Raising a lower bound a few operators at a time: two As–H σ bonds of arsine

Arsine (AsH₃, SMILES [AsH3]). Bond lengths in Å: As–H2, As–H3 1.50. We keep 4 electrons in 4 atom-centred combinations of RHF/def2-SVP orbitals, and freeze the other 32. They are 1 = sp(As→H2), 2 = s(H2), 3 = sp(As→H3), 4 = s(H3).

Let a_p and b_p remove an up and a down electron from orbital p, and E_pq = a_p†a_q + b_p†b_q. Then H = Σ h_pq E_pq + ½ Σ (pq|rs) (E_pq E_rs − δ_qr E_ps) is defined by these rounded integrals, with h_pq = h_qp and (pq|rs) = (qp|rs) = (rs|pq). Any others are set to zero. That can drop small repulsion integrals, apart from their mean field, which we add to h. With that and the rounding, this H is only a model of the active space. Energies are in millihartree.
h11 = −1394, h22 = −1456, h33 = −1394, h44 = −1457, h12 = −320, h13 = −131, h14 = −55, h23 = −55, h24 = 11, h34 = −320
(11|11) = 466, (11|22) = 383, (11|33) = 397, (11|44) = 293, (22|22) = 782, (22|33) = 293, (22|44) = 237, (33|33) = 466, (33|44) = 383, (44|44) = 782
(12|12) = 15, (13|13) = 43, (14|14) = 3, (23|23) = 3, (34|34) = 15
(11|12) = 21, (11|13) = 25, (11|23) = 2, (11|24) = −4, (22|12) = 26, (22|13) = 31, (22|23) = −2, (22|24) = −3, (33|13) = 25, (33|14) = 2, (33|24) = −4, (33|34) = 21, (44|13) = 31, (44|14) = −2, (44|24) = −3, (44|34) = 26
(12|13) = 7, (13|34) = 7

E₀ is the lowest energy of this finite-basis H for N↑ = 2 up and N↓ = 2 down electrons. Write u_p = a_p†a_p and d_p = b_p†b_p for the occupations. ⟨H⟩ is linear in the moments, the expectation values of normal-ordered products, which make up the reduced density matrices (RDMs). As H is real, we can take the state to be real, so that a product and its adjoint have the same moment. We also average every state over exchanging up and down, so that ⟨d1⟩ = ⟨u1⟩ and so on. Minimizing ⟨H⟩ over all values of the moments that meet a chosen set of necessary conditions is a semidefinite program, and gives a lower bound (the variational 2-RDM method, or bootstrap).

The N-representability conditions that we impose are:
- Sum rules: ⟨(N↑ − 2)X⟩ = ⟨(N↓ − 2)X⟩ = 0, where X is 1, a_p†a_q or b_p†b_q.
- Box bounds: a product of occupations has a moment between 0 and 1, and any other moment is within ±0.5.
- ⟨A†A⟩ ≥ 0 for each single operator A that is a product of one or two creators or annihilators.
- The square O†O has ⟨O†O⟩ ≥ 0 for every real combination O of the operators in a chosen basis, so that their moment matrix ⟨A†B⟩ is positive semidefinite. It has a block for each way of changing N↑ and N↓, up to exchanging them: a†a (with b†b and 1), a†b, aa, ba, a†a†, a†b†, a and a†. Complete blocks give the P (pair), Q (hole pair) and G (particle–hole) conditions.

This H is small enough to diagonalize, so we do that first. To make a trial state, we take the main kets of the exact lowest state, and optimize and round their amplitudes. This trial state, which we don't normalize, gives an upper bound. In its kets, pq creates the singlet pair a_p†b_q† + a_q†b_p†, and pp creates a_p†b_p†.
ψ = 100|12 34⟩ + 85|12 44⟩ + 84|22 34⟩ + 75|11 34⟩ + 75|12 33⟩ + 71|22 44⟩ + 67|11 44⟩ + 67|22 33⟩ + 56|11 33⟩ − 5|11 23⟩ − 5|11 24⟩ − 5|14 33⟩ − 5|24 33⟩ + 4|13 24⟩ + 2|13 22⟩ + 2|13 44⟩
Its energy is U ≈ −4682.355, and its correlation energy, counted from the determinant of its most occupied natural orbitals, is 25. The orbitals hold 0.96, 1.04, 0.95 and 1.05 electrons. By the gap we mean U minus the lower bound, and by a gain or loss a rise or fall of the lower bound. We also solve with complete blocks beforehand, and use that bound and E₀ to judge our progress and decide when to stop.

We start with these operators in the basis:
Complete blocks: aa, ba, a†a†, a†b†
The bound is then −4695.54.

At each step we look for single operators or small groups that would rule out the current minimizer, and shortlist them, mainly by cheap estimates that use ψ. We try each candidate by solving again, and keep the one that raises the bound most per operator. Those that we show or work through are picked afterwards: the winner, and a sample that favours large gains and violations. Choices are made before rounding, and ties or very near ties are broken arbitrarily. Gains, losses and computed bounds follow from the rounded gaps, so a very small gain or loss shows as zero. Moments, matrix entries, weights and other diagnostics are each rounded from unrounded values, so they can disagree in the last digits, or show as zero when small. Numbers are computed in floating point unless they are called proved. Proved bounds are rounded outwards, and the windows between them come from the printed numbers, as do percentages. By the minimizer we mean the optimal moments, taken near their analytic centre if they aren't unique.

The dual solution is a certificate: it writes ⟨H⟩ as the bound plus nonnegative terms, such as weighted squares. A term's slack is its value in ψ, so the slacks add up to the gap and show where the bound, or ψ, falls short. In a tight certificate, an operator's square can therefore have a large weight only if the operator nearly annihilates ψ. A certificate's split into squares isn't unique, so squares that we quote in different places can come from different splits. If a square averages to −v at the minimizer, forcing it up to zero should raise the bound by about kv²/2, where k is its stiffness. A new operator often gains more than that, since it allows other squares too. One extra solve gives the stiffness of every square: 1/k = gᵀ(∇²Φ)⁻¹g, where g is the gradient of that average with respect to the independent moments, and Φ = −μ Σ log det is the interior-point solver's barrier, summed over the blocks and scalar inequalities, at the central path's point with μ = gap/200.

Step 1. The gap is 13.18. We try 15 candidates, and show 10.
Slack in each block or other part of the certificate, leaving out any that rounds to zero: aa 0.7, ba 6.2, a†a† 0.7, a†b† 5.6.
(a) The minimizer has ⟨u1d2⟩ = 0.330 (0.300 in ψ), ⟨u1⟩ = 0.479, ⟨u2⟩ = 0.521, ⟨u2d2⟩ = 0.203, ⟨a1†a2⟩ = 0.487 and ⟨d2a1†a2⟩ = 0.258. For O = a2†b1 − 0.7 a2†b2,
⟨O†O⟩ = [⟨u1⟩ − ⟨u1d2⟩] + 0.49[⟨u2⟩ − ⟨u2d2⟩] − 1.4[⟨a1†a2⟩ − ⟨d2a1†a2⟩] = 0.1490 + 0.1558 − 0.3206 = −0.0158, against 0.0024 in ψ.
Adding a2†b1 and a2†b2 would give the enlarged matrix the lowest eigenvalue −0.010, whose eigenvector's square has stiffness 100000, which suggests a gain of 5.0. They gain 5.55.
(b) The minimizer has ⟨a1†b1†b2a2⟩ = 0.179. For O = a2†b1 + 0.9 a1†b2,
⟨O†O⟩ = [⟨u1⟩ − ⟨u1d2⟩] + 0.81[⟨u2⟩ − ⟨u1d2⟩] − 1.8⟨a1†b1†b2a2⟩ = 0.1490 + 0.1547 − 0.3222 = −0.0185, against 0.0015 in ψ.
Adding a1†b2 and a2†b1 would give eigenvalue −0.010 and stiffness 100000, so we expect 5.0. They gain 4.34.
(c) The minimizer has ⟨u1d1⟩ = 0.160 and ⟨d1a1†a2⟩ = 0.229. For O = a1†b2 − 0.8 a1†b1,
⟨O†O⟩ = [⟨u2⟩ − ⟨u1d2⟩] + 0.64[⟨u1⟩ − ⟨u1d1⟩] − 1.6[⟨a1†a2⟩ − ⟨d1a1†a2⟩] = 0.1910 + 0.2042 − 0.4128 = −0.0176, against 0.0015 in ψ.
Adding a1†b1 and a1†b2 would give eigenvalue −0.010 and stiffness 110000, so we expect 5.5. They gain 6.33.
Gains from other candidates: a1†b1 and a2†b1 → 6.23; a1†b1 and a2†b2 → 2.65; a3†b3 and a3†b4 → 6.33; a3†b3 and a4†b3 → 6.23; a3†b4 and a4†b3 → 4.34; a3†b4 and a4†b4 → 5.50; a4†b3 and a4†b4 → 5.55.
We keep a1†b1 and a1†b2. The operator a1†b1 − a1†b2 takes an electron from the antibonding combination of sp(As→H2) and s(H2), φ1 − φ2 (where φ_p is orbital p), which holds only 0.012 down electrons. So its square averages to only 0.0066 in ψ, against 0.30 for a1†b1 alone. The new certificate has a1†b1 in the square of a1†b2 − 0.85 a1†b1, with weight 583, and its cross terms with a1†b1 supply −990 of the coefficient −1280 of ⟨a1†a2⟩ in ⟨H⟩.

Step 2. The gap is 6.85. We try 22 candidates, and show 9.
Slack by part: a†b 0.3, aa 0.6, ba 2.4, a†a† 0.6, a†b† 3.0.
(a) The minimizer has ⟨a1†b4†b2a3⟩ = 0.026 (0.005 in ψ; coefficient 0 in ⟨H⟩). For A = a3†b4, B = a1†b2, C = a3†b3 and D = a1†b1,
⟨A†A⟩ = ⟨u4⟩ − ⟨u3d4⟩ = 0.215
⟨A†B⟩ = −⟨a1†b4†b2a3⟩ = −0.026, ⟨B†B⟩ = ⟨u2⟩ − ⟨u1d2⟩ = 0.218
⟨A†C⟩ = ⟨a3†a4⟩ − ⟨d3a3†a4⟩ = 0.259, ⟨B†C⟩ = −⟨a1†b3†b2a3⟩ = 0.001, ⟨C†C⟩ = ⟨u3⟩ − ⟨u3d3⟩ = 0.306
⟨A†D⟩ = −⟨a1†b3†b1a4⟩ = 0.001, ⟨B†D⟩ = ⟨a1†a2⟩ − ⟨d1a1†a2⟩ = 0.257, ⟨C†D⟩ = −⟨a1†b3†b1a3⟩ = 0.019, ⟨D†D⟩ = ⟨u1⟩ − ⟨u1d1⟩ = 0.303
So O = A + 0.9B − 0.8C − 0.7D has ⟨O†O⟩ = −0.031, against 0.0018 in ψ.
Adding a3†b3 and a3†b4 would give eigenvalue −0.011 and stiffness 14000, so we expect 0.85. They gain 0.94, and separately they gain 0.24 and 0.43.
(b) The minimizer has ⟨u2u3⟩ = 0.30 (0.25 in ψ). For A = b2†b3, B = b2†b4 and C = a2†a3,
⟨A†A⟩ = ⟨u3⟩ − ⟨u2u3⟩ = 0.1733
⟨A†B⟩ = ⟨a3†a4⟩ − ⟨u2a3†a4⟩ = 0.2287, ⟨B†B⟩ = ⟨u4⟩ − ⟨u2u4⟩ = 0.3030
⟨A†C⟩ = ⟨a2†b3†b2a3⟩ = 0.026, ⟨B†C⟩ = ⟨a2†b3†b2a4⟩ = 0.001, ⟨C†C⟩ = ⟨u3⟩ − ⟨u2u3⟩ = 0.17
So O = A − 0.75B − 0.1C has ⟨O†O⟩ = −0.0027, against 0.020 in ψ.
Adding a2†a3, b2†b3 and b2†b4 would give eigenvalue −0.0020 and stiffness 19000, so we expect 0.04. They gain 0.09.
Gains from other candidates: a2†b1 → 0.47; a2†b1, a3†b3 and a4†b3 → 1.14; a2†b2 → 0.15; a3†b3 → 0.24; a3†b4 → 0.43; a3†b4 and a4†b4 → 0.57; a4†b3 → 0.38.
We keep a3†b3 and a3†b4. The operator a3†b3 − a3†b4 takes an electron from the antibonding combination of sp(As→H3) and s(H3), φ3 − φ4, which holds only 0.012 down electrons. So its square averages to only 0.0058 in ψ, against 0.30 for a3†b3 alone. The new certificate has a3†b3 in the square of a3†b4 − 0.85 a3†b3 + 0.11 a1†b2 − 0.09 a1†b1, with weight 310, and its cross terms with a3†b3 supply −526 of the coefficient −1280 of ⟨a3†a4⟩ in ⟨H⟩.

Step 3. The gap is 5.91. We try 19 candidates, and show 4.
Terms with most slack, taking at most one from each block: the square of b3a1 + b1a3 + 0.94 b4a4 + 0.93 b2a2 + … with weight 44 has 1.5; the square of a1†b3† + a3†b1† − 0.6 a2†b2† − 0.57 a4†b4† + … with weight 35 has 0.8.
The off-diagonal moments that lower the minimizer's energy most, relative to ψ, are ⟨a1†a3⟩ = 0.027 (0.018 in ψ; coefficient −524 in ⟨H⟩, counting every term with this moment), ⟨a2†a4⟩ = −0.027 (−0.017 in ψ; coefficient 44 in ⟨H⟩) and ⟨a1†b1†b3a3⟩ = −0.003 (0.000 in ψ; coefficient 86 in ⟨H⟩).
Gains from some candidates: a2†b1 → 0.21; a2†b4 and a4†b2 → 0.32; a3†b2 → 0.18; a4†b3 → 0.21.
A larger group can help where its members can't. So when progress is slow, we may also add many of a block's operators at once, and repeatedly drop those that the certificate needs least. Of the groups along the way that are small enough for one step (never over 14) and keep over 15% of the gain that the pruning starts with, we take the one that gains most per operator. Blocks that are hardly violated or lack fewer than four operators are left out. A dash means that the operators added gain too little to be worth pruning, or that pruning left no such group.
block | lowest eigenvalue if complete | missing operators | gain from all | group left by pruning | its gain | per operator
a†a | −0.087 | 33 | 4.55 | 1, u2, u4, b1†b2, b2†b1, d2 | 3.28 | 0.55
a†b | −0.0020 | 12 | 0.52 | a2†b4, a4†b3 | 0.26 | 0.13
We keep the constant, u2, u4, b1†b2, b2†b1 and d2.

Step 4. The gap is 2.626. We try 43 candidates, and show 9.
The minimizer has ⟨a1†b3†b1a3⟩ = −0.020 (−0.007 in ψ; coefficient 86 in ⟨H⟩). For A = a4†b3, B = a1†b2, C = a1†b1 and D = a3†b3,
⟨A†A⟩ = ⟨u3⟩ − ⟨u3d4⟩ = 0.1752
⟨A†B⟩ = −⟨a1†b3†b2a4⟩ = 0.0107, ⟨B†B⟩ = ⟨u2⟩ − ⟨u1d2⟩ = 0.2242
⟨A†C⟩ = −⟨a1†b3†b1a4⟩ = 0.0017, ⟨B†C⟩ = ⟨a1†a2⟩ − ⟨d1a1†a2⟩ = 0.2583, ⟨C†C⟩ = ⟨u1⟩ − ⟨u1d1⟩ = 0.2988
⟨A†D⟩ = −⟨d3a3†a4⟩ = −0.2288, ⟨B†D⟩ = −⟨a1†b3†b2a3⟩ = 0.0005, ⟨C†D⟩ = −⟨a1†b3†b1a3⟩ = 0.0199, ⟨D†D⟩ = ⟨u3⟩ − ⟨u3d3⟩ = 0.2999
So O = A + 0.9B − 0.8C + 0.8D has ⟨O†O⟩ = −0.0063, against 0.0014 in ψ.
Adding a4†b3 would give eigenvalue −0.0021 and stiffness 11000, so we expect 0.024. It gains 0.296.
Other candidates:
add | lowest eigenvector of the enlarged matrix | eigenvalue −v | eigenvector's square in ψ | k | kv²/2 | gain
a1†a2 | 0.5 u2 + 0.4 a1†a2 + 0.4 d2 − 0.5 + … | −0.0010 | 0.0016 | 110000 | 0.055 | 0.105
a2†a1 | 0.6 u2 − 0.5 a2†a1 + 0.3 d2 − 0.5 + … | −0.0015 | 0.0025 | 63000 | 0.071 | 0.162
a4†a3, d1, d3 | 0.4 d1 − 0.4 u4 + 0.4 b2†b1 − 0.4 d2 + … | −0.012 | 0.0060 | 2800 | 0.20 | 0.442
a4†a3, d3 | 0.6 d2 + 0.4 u4 − 0.4 a4†a3 − 0.3 b2†b1 + … | −0.0079 | 0.0050 | 5400 | 0.17 | 0.240
d1 | 0.5 b2†b1 + 0.5 d1 − 0.5 d2 − 0.4 b1†b2 + … | −0.00045 | 0.00075 | 1900000 | 0.19 | 0.221
d4 | 0.7 d2 − 0.4 b2†b1 + 0.1 d4 − 0.5 + … | −0.0034 | 0.0035 | 26000 | 0.15 | 0.249
a2†b2 | 0.6 a3†b4 − 0.6 a3†b3 − 0.4 a2†b2 − 0.3 a1†b2 + … | −0.00059 | 0.00046 | 12000 | 0.002 | 0.008
a4†b1 | 0.8 a3†b4 − 0.7 a3†b3 + 0.06 a1†b1 − 0.04 a4†b1 + … | −0.00028 | 0.00058 | 1700000 | 0.067 | 0.104
We keep a4†b3, which moves an electron from sp(As→H3) to s(H3) and flips its spin. The operator a4†b3 + a3†b3 puts an electron into the bonding combination of s(H3) and sp(As→H3), φ4 + φ3, which already holds 0.99 up electrons. So its square averages to only 0.017 in ψ, against 0.18 for a4†b3 alone. The new certificate has a4†b3 in the square of a3†b3 − 0.7 a3†b4 + 0.52 a4†b3 − 0.09 a1†b1 + …, with weight 453.

Step 5. The gap is 2.330. We try 43 candidates, and show 9.
The minimizer has ⟨d1a1†a2⟩ = 0.2293 (0.2302 in ψ; coefficient 84 in ⟨H⟩) and ⟨a1†b4†b2a3⟩ = 0.013 (0.005 in ψ; coefficient 0 in ⟨H⟩). For A = a1†b2, B = a1†b1, C = a3†b4 and D = a2†b3,
⟨A†A⟩ = ⟨u2⟩ − ⟨u1d2⟩ = 0.224457
⟨A†B⟩ = ⟨a1†a2⟩ − ⟨d1a1†a2⟩ = 0.258325, ⟨B†B⟩ = ⟨u1⟩ − ⟨u1d1⟩ = 0.29844
⟨A†C⟩ = −⟨a1†b4†b2a3⟩ = −0.01289, ⟨B†C⟩ = −⟨a1†b3†b1a4⟩ = 0.00111, ⟨C†C⟩ = ⟨u4⟩ − ⟨u3d4⟩ = 0.224
⟨A†D⟩ = −⟨a1†b3†b2a2⟩ = −0.0048, ⟨B†D⟩ = −⟨a1†b2†b1a3⟩ = −0.0120, ⟨C†D⟩ = −⟨a2†b4†b3a3⟩ = −0.004, ⟨D†D⟩ = ⟨u3⟩ − ⟨u2d3⟩ = 0.21
So O = A − 0.87B + 0.06C − 0.03D has ⟨O†O⟩ = −0.00013, against 0.00082 in ψ.
Adding a2†b3 would give eigenvalue −0.00027 and stiffness 740000, so we expect 0.027. It gains 0.080.
Other candidates:
add | eigenvector | −v | in ψ | k | kv²/2 | gain
a1†a2, d3, b4†b3 | 0.5 u2 − 0.5 d3 − 0.4 b4†b3 + 0.4 a1†a2 + … | −0.0068 | 0.0041 | 8200 | 0.19 | 0.194
a4†a3 | 0.7 d2 − 0.3 b2†b1 − 0.2 a4†a3 − 0.4 + … | −0.0013 | 0.0018 | 48000 | 0.041 | 0.121
a4†a3, d1, d3 | 0.4 u4 − 0.4 d1 − 0.4 b2†b1 − 0.4 a4†a3 + … | −0.011 | 0.0047 | 2800 | 0.17 | 0.355
a4†a3, d3 | 0.6 d2 + 0.4 u4 − 0.4 a4†a3 − 0.3 b2†b1 + … | −0.0072 | 0.0040 | 5200 | 0.13 | 0.178
d1 | 0.5 b2†b1 − 0.5 d2 + 0.5 d1 − 0.4 b1†b2 + … | −0.00036 | 0.00075 | 2900000 | 0.19 | 0.192
b3†b4 | 0.7 d2 − 0.4 b2†b1 − 0.1 b3†b4 − 0.4 + … | −0.0026 | 0.0030 | 33000 | 0.11 | 0.217
a1†b4 | 0.5 a3†b3 + 0.5 a1†b2 + 0.5 a4†b3 + 0.04 a1†b4 + … | −0.00040 | 0.00060 | 500000 | 0.040 | 0.100
a4†b4 | 0.5 a4†b4 − 0.5 a1†b2 + 0.5 a1†b1 + 0.3 a3†b4 + … | −0.0022 | 0.00056 | 9200 | 0.022 | 0.213
We keep b3†b4, which moves an electron from s(H3) to sp(As→H3).

Step 6. The gap is 2.113. We try 42 candidates, and show 10.
add | eigenvector | −v | in ψ | k | kv²/2 | gain
a2†a1, b4†b3, d4 | 0.6 d4 + 0.4 a2†a1 + 0.3 b3†b4 − 0.3 b4†b3 + … | −0.0024 | 0.0012 | 8100 | 0.023 | 0.032
a2†a3 | 0.7 d2 − 0.4 b2†b1 − 0.02 a2†a3 − 0.5 + … | −0.000092 | 0.00047 | 9100000 | 0.039 | 0.071
d1 | 0.5 b2†b1 − 0.5 d2 + 0.5 d1 − 0.4 b1†b2 + … | −0.00036 | 0.00071 | 2900000 | 0.19 | 0.188
b2†b4 | 0.7 d2 − 0.4 b2†b1 + 0.02 b2†b4 − 0.4 + … | −0.000093 | 0.00052 | 25000000 | 0.11 | 0.091
a1†b3 | 0.6 a3†b3 + 0.5 a4†b3 + 0.4 a1†b2 + 0.04 a1†b3 + … | −0.00030 | 0.00052 | 710000 | 0.032 | 0.086
a1†b4 | 0.5 a3†b3 + 0.5 a1†b2 + 0.5 a4†b3 + 0.04 a1†b4 + … | −0.00031 | 0.00049 | 660000 | 0.032 | 0.079
a2†b1 | 0.6 a1†b1 + 0.4 a3†b3 − 0.4 a1†b2 + 0.3 a2†b1 + … | −0.00020 | 0.00054 | 44000 | 0.001 | 0.018
a2†b2 | 0.6 a3†b3 + 0.5 a2†b2 − 0.4 a3†b4 + 0.3 a1†b2 + … | −0.0020 | 0.00042 | 13000 | 0.026 | 0.044
a2†b3 | 0.6 a3†b3 + 0.5 a1†b2 + 0.4 a4†b3 − 0.03 a2†b3 + … | −0.00019 | 0.00052 | 1100000 | 0.020 | 0.057
a4†b4 | 0.6 a4†b4 − 0.5 a1†b2 + 0.5 a1†b1 + 0.3 a3†b4 + … | −0.0023 | 0.00051 | 12000 | 0.032 | 0.202
We keep a4†b4, which flips the spin in s(H3). The operator a4†b4 + a3†b4 puts an electron into the bonding combination of s(H3) and sp(As→H3), φ4 + φ3, which already holds 0.99 up electrons. So its square averages to only 0.0065 in ψ, against 0.30 for a4†b4 alone. The new certificate has a4†b4 in the square of a3†b3 − 0.98 a3†b4 + 0.67 a4†b3 − 0.36 a4†b4 + …, with weight 334.

Step 7. The gap is 1.911. We try 43 candidates, and show 9.
Slack by part: a†a 0.62, a†b 0.27, aa 0.07, ba 0.39, a†a† 0.07, a†b† 0.49.
Terms with most slack: the square of d2 − 0.52 b2†b1 + 0.46 b1†b2 − 0.63 + … with weight 623 has 0.62; the square of a3†b3 − 0.95 a3†b4 + 0.67 a4†b3 − 0.34 a4†b4 + … with weight 353 has 0.26.
add | eigenvector | −v | in ψ | k | kv²/2 | gain
a1†a3, b3†b2 | 0.7 d2 − 0.4 b2†b1 + 0.3 b1†b2 − 0.5 + … | −0.00022 | 0.00041 | 6300000 | 0.15 | 0.210
a2†a1, a3†a4, a4†a3 | 0.6 u4 − 0.4 a2†a1 + 0.3 b2†b1 + 0.3 u2 + … | −0.0039 | 0.0010 | 5100 | 0.039 | 0.041
a2†a1, a4†a3, b4†b3 | 0.5 a4†a3 + 0.4 a2†a1 − 0.4 u4 − 0.4 b2†b1 + … | −0.0046 | 0.0011 | 3500 | 0.037 | 0.044
d1 | 0.5 b2†b1 − 0.5 d2 + 0.5 d1 − 0.4 b1†b2 + … | −0.00032 | 0.00070 | 3300000 | 0.17 | 0.176
b1†b3 | 0.7 d2 − 0.4 b2†b1 − 0.017 b1†b3 − 0.5 + … | −0.000069 | 0.00049 | 37000000 | 0.088 | 0.072
b4†b2 | 0.7 d2 − 0.4 b2†b1 − 0.019 b4†b2 − 0.5 + … | −0.000086 | 0.00048 | 36000000 | 0.13 | 0.091
b4†b3 | 0.7 d2 − 0.4 b2†b1 − 0.07 b4†b3 − 0.4 + … | −0.00019 | 0.00071 | 90000 | 0.002 | 0.004
a1†b3 | 0.6 a1†b2 − 0.5 a1†b1 + 0.3 a4†b4 + 0.04 a1†b3 + … | −0.00038 | 0.00045 | 130000 | 0.009 | 0.010
a2†b1, a2†b2, a4†b2 | 0.6 a2†b1 − 0.5 a3†b3 + 0.3 a3†b4 − 0.3 a4†b4 + … | −0.0020 | 0.00032 | 18000 | 0.036 | 0.063
We keep d1, which counts the down electrons in sp(As→H2). The operator d1 − b1†b2 takes an electron from the antibonding combination of sp(As→H2) and s(H2), φ1 − φ2, which holds only 0.012 down electrons. So its square averages to only 0.024 in ψ, against 0.48 for d1 alone. The new certificate has d1 in the square of d2 − 0.87 b2†b1 + 0.78 b1†b2 − 0.69 d1 + …, with weight 230, and its cross terms with d1 supply −246 of the coefficient −1280 of ⟨a1†a2⟩ in ⟨H⟩.

Step 8. The gap is 1.735. We try 34 candidates, and show 9.
add | eigenvector | −v | in ψ | k | kv²/2 | gain
a1†a3 | 0.5 d2 − 0.5 b2†b1 + 0.4 b1†b2 + 0.03 a1†a3 + … | −0.00026 | 0.00052 | 1600000 | 0.054 | 0.103
a1†a4 | 0.5 d2 − 0.5 b2†b1 + 0.4 b1†b2 + 0.03 a1†a4 + … | −0.00025 | 0.00054 | 1800000 | 0.056 | 0.101
a2†a1 | 0.5 d2 + 0.5 b1†b2 + 0.4 u2 − 0.2 a2†a1 + … | −0.00010 | 0.00049 | 990000 | 0.005 | 0.010
a2†a1, a4†a3, b4†b3 | 0.5 a4†a3 − 0.4 b2†b1 + 0.4 a2†a1 − 0.4 u4 + … | −0.0050 | 0.0011 | 3300 | 0.041 | 0.049
a2†a4 | 0.5 d2 − 0.5 b2†b1 + 0.4 b1†b2 − 0.03 a2†a4 + … | −0.00023 | 0.00053 | 1900000 | 0.050 | 0.091
a4†a3, b4†b3 | 0.4 d2 + 0.4 a4†a3 − 0.4 b2†b1 − 0.3 u4 + … | −0.0024 | 0.00093 | 4400 | 0.013 | 0.011
d4 | 0.5 d2 − 0.5 b2†b1 + 0.5 b1†b2 − 0.1 d4 + … | −0.000080 | 0.00073 | 39000 | <0.001 | 0.000
a2†b1 | 0.6 a2†b1 − 0.5 a3†b3 + 0.5 a3†b4 + 0.4 a1†b1 + … | −0.0011 | 0.00075 | 13000 | 0.008 | 0.014
a2†b1, a2†b2 | 0.6 a2†b1 − 0.5 a3†b3 − 0.4 a2†b2 − 0.3 a4†b4 + … | −0.0017 | 0.00047 | 14000 | 0.020 | 0.034
We keep a1†a3, which moves an electron from sp(As→H3) to sp(As→H2).

Step 9. The gap is 1.632. We try 45 candidates, and show 7.
add | eigenvector | −v | in ψ | k | kv²/2 | gain
a2†a1, a4†a3, b4†b3 | 0.4 a4†a3 − 0.4 b2†b1 + 0.4 a2†a1 − 0.4 u4 + … | −0.0052 | 0.00092 | 2800 | 0.038 | 0.031
a2†a1, b4†b3, d4 | 0.6 d4 + 0.4 a2†a1 − 0.4 b2†b1 − 0.3 b4†b3 + … | −0.0034 | 0.00079 | 7200 | 0.042 | 0.030
a4†a3, b4†b3 | 0.4 d2 + 0.4 a4†a3 − 0.4 b2†b1 − 0.3 u4 + … | −0.0026 | 0.00075 | 3900 | 0.013 | 0.011
a1†b4 | 0.6 a1†b2 − 0.5 a1†b1 + 0.3 a3†b3 + 0.04 a1†b4 + … | −0.00045 | 0.00045 | 130000 | 0.013 | 0.014
a2†b1 | 0.6 a3†b3 − 0.5 a2†b1 − 0.4 a3†b4 − 0.4 a1†b1 + … | −0.0011 | 0.00072 | 11000 | 0.007 | 0.014
a2†b1, a4†b2 | 0.6 a2†b1 − 0.5 a3†b3 + 0.4 a1†b1 + 0.4 a3†b4 + … | −0.0016 | 0.00049 | 9800 | 0.013 | 0.064
a2†b4 | 0.6 a1†b2 − 0.5 a1†b1 + 0.3 a3†b3 − 0.04 a2†b4 + … | −0.00038 | 0.00048 | 130000 | 0.009 | 0.012
We keep a2†b1 and a4†b2. The new certificate has a4†b2 in the square of a4†b3 − 0.95 a3†b4 − 0.81 a4†b4 − 0.04 a4†b2 + …, with weight 154, and its cross terms with a4†b2 supply 11 of the coefficient 44 of ⟨a2†a4⟩ in ⟨H⟩.

Step 10. The gap is 1.568. We try 35 candidates, and show 7.
Gains from some candidates: a1†a2 → 0.016; a2†a1, a4†a3 and b4†b3 → 0.032; a2†a1, b4†b3 and d4 → 0.023; a4†a3 → 0.002; d4 → 0.001; a1†b4 → 0.011; a3†b2 → 0.012.
We again try pruning whole blocks.
block | lowest eigenvalue if complete | missing operators | gain from all | group left by pruning | its gain | per operator
a†a | −0.0078 | 24 | 0.479 | a2†a4, a3†a1, a4†a2, b1†b3, b2†b3, b2†b4, b3†b1, b3†b2, b4†b1, b4†b3, d4 | 0.340 | 0.031
a†b | −0.00072 | 8 | 0.059 | a1†b4, a2†b2, a2†b4, a3†b2 | 0.049 | 0.012
We keep a2†a4, a3†a1, a4†a2, b1†b3, b2†b3, b2†b4, b3†b1, b3†b2, b4†b1, b4†b3 and d4.

At step 9 we also tried adding many operators at once and pruning them, but got no better small group. With 28 operators added, the bound is −4683.583 and the gap is 1.228. We stop here, because little is left to gain in this way.

To judge what completing one block would gain, we can add up kv²/2 over the negative eigenvectors that it would have at the last minimizer:
block | lowest eigenvalue | Σ kv²/2 | gain
a†a | −0.0033 | 0.093 | 0.139
a†b | −0.0024 | 0.060 | 0.083
Completing every block, which gives all of P, Q and G, would leave a gap of 0.946. Adding the T1 and T2 conditions as well, ⟨O†O + OO†⟩ ≥ 0 for every cubic O, would leave 0.273.

A cheaper search takes the candidate with the highest score per operator at each step, without trying the others. Let −v be the lowest eigenvalue that the candidate's block would have at the minimizer, and s the average in ψ of that eigenvector's square. From the same start, each score picks up to 13 operators, and stops sooner if it finds no candidate that fits. These are its picks, and the gap after each:
By the violation v: a2†b1 and a2†b2 → 7.63; a4†b3 and a4†b4 → 6.22; a1†b1 → 5.96; a4†b2 → 5.62; u3, d2, b4†b3 and d4 → 5.34; u1 and a3†a4 → 3.54; b3†b4 → 3.51.
By the relative violation v/(v + s): a1†b1 and a2†b2 → 10.53; a1†b2 → 6.70; a2†b1 → 6.34; a4†b4 → 5.83; a3†b3 → 5.65; a2†b4 → 5.59; a3†b4 → 5.58; a3†b1 → 5.55; a4†b3 → 5.54; a1†b3 and a4†b2 → 5.42; a1†b4 → 5.42.
By their product v²/(v + s): a1†b1 and a2†b2 → 10.53; a1†b2 → 6.70; a3†b3 and a3†b4 → 5.88; a4†b4 → 5.83; a1†b3 → 5.60; u2, a4†a3, u4 and d3 → 5.26; d1 and b1†b2 → 3.84.
By the estimate kv²/2, capped at gap × v/(v + s): a1†b1 and a1†b2 → 6.85; a3†b3 and a3†b4 → 5.91; a2†b4 and a4†b2 → 5.59; u2, a4†a3, u4 and d3 → 5.27; b3†b4 → 3.80; a3†a4 → 3.56; b3†b2 → 3.37.
The search above, which also added many operators at once and pruned them, left 1.911 after 13 operators.

The sum-of-squares certificate for the conditions that we chose, rounded to rational numbers and verified in exact arithmetic, proves E₀ ≥ −4683.584. These are some of its main squares:
weight | operator | slack
832 | d2 − 0.39 b2†b1 + 0.36 b1†b2 − 0.72 + … | 0.26
333 | a4†b4† − 0.29 a3†b3† + 0.26 a3†b4† + 0.26 a4†b3† + … | 0.08
261 | a2†b2† + 0.39 a1†b2† + 0.39 a2†b1† − 0.1 a3†b3† + … | 0.07
235 | a4†b3 − 0.82 a3†b4 + 0.75 a3†b3 − 0.72 a4†b4 + … | 0.11
231 | b4a4 − 0.35 b3a3 − 0.3 b4a3 − 0.3 b3a4 + … | 0.06
199 | d4 − 0.51 b4†b3 + 0.47 b3†b4 − 0.59 + … | 0.06
To see why a2†b2† and a2†b1† go together, note that a2†b2†|11 34⟩ = −a2†b1†|12 34⟩. These kets have amplitudes 75 and 100 in ψ, so they cancel in a2†b2† + 0.75 a2†b1†. Its square averages to 0.0007 in ψ, against 0.18 for a2†b2† alone.

With the trial state, we have proved −4683.584 ≤ E₀ ≤ −4682.354, a window of 1.230, or 4.9% of ψ's correlation energy. Our earlier diagonalization gave E₀ ≈ −4682.628, so the lower bound is off by 0.956 and the upper by 0.274.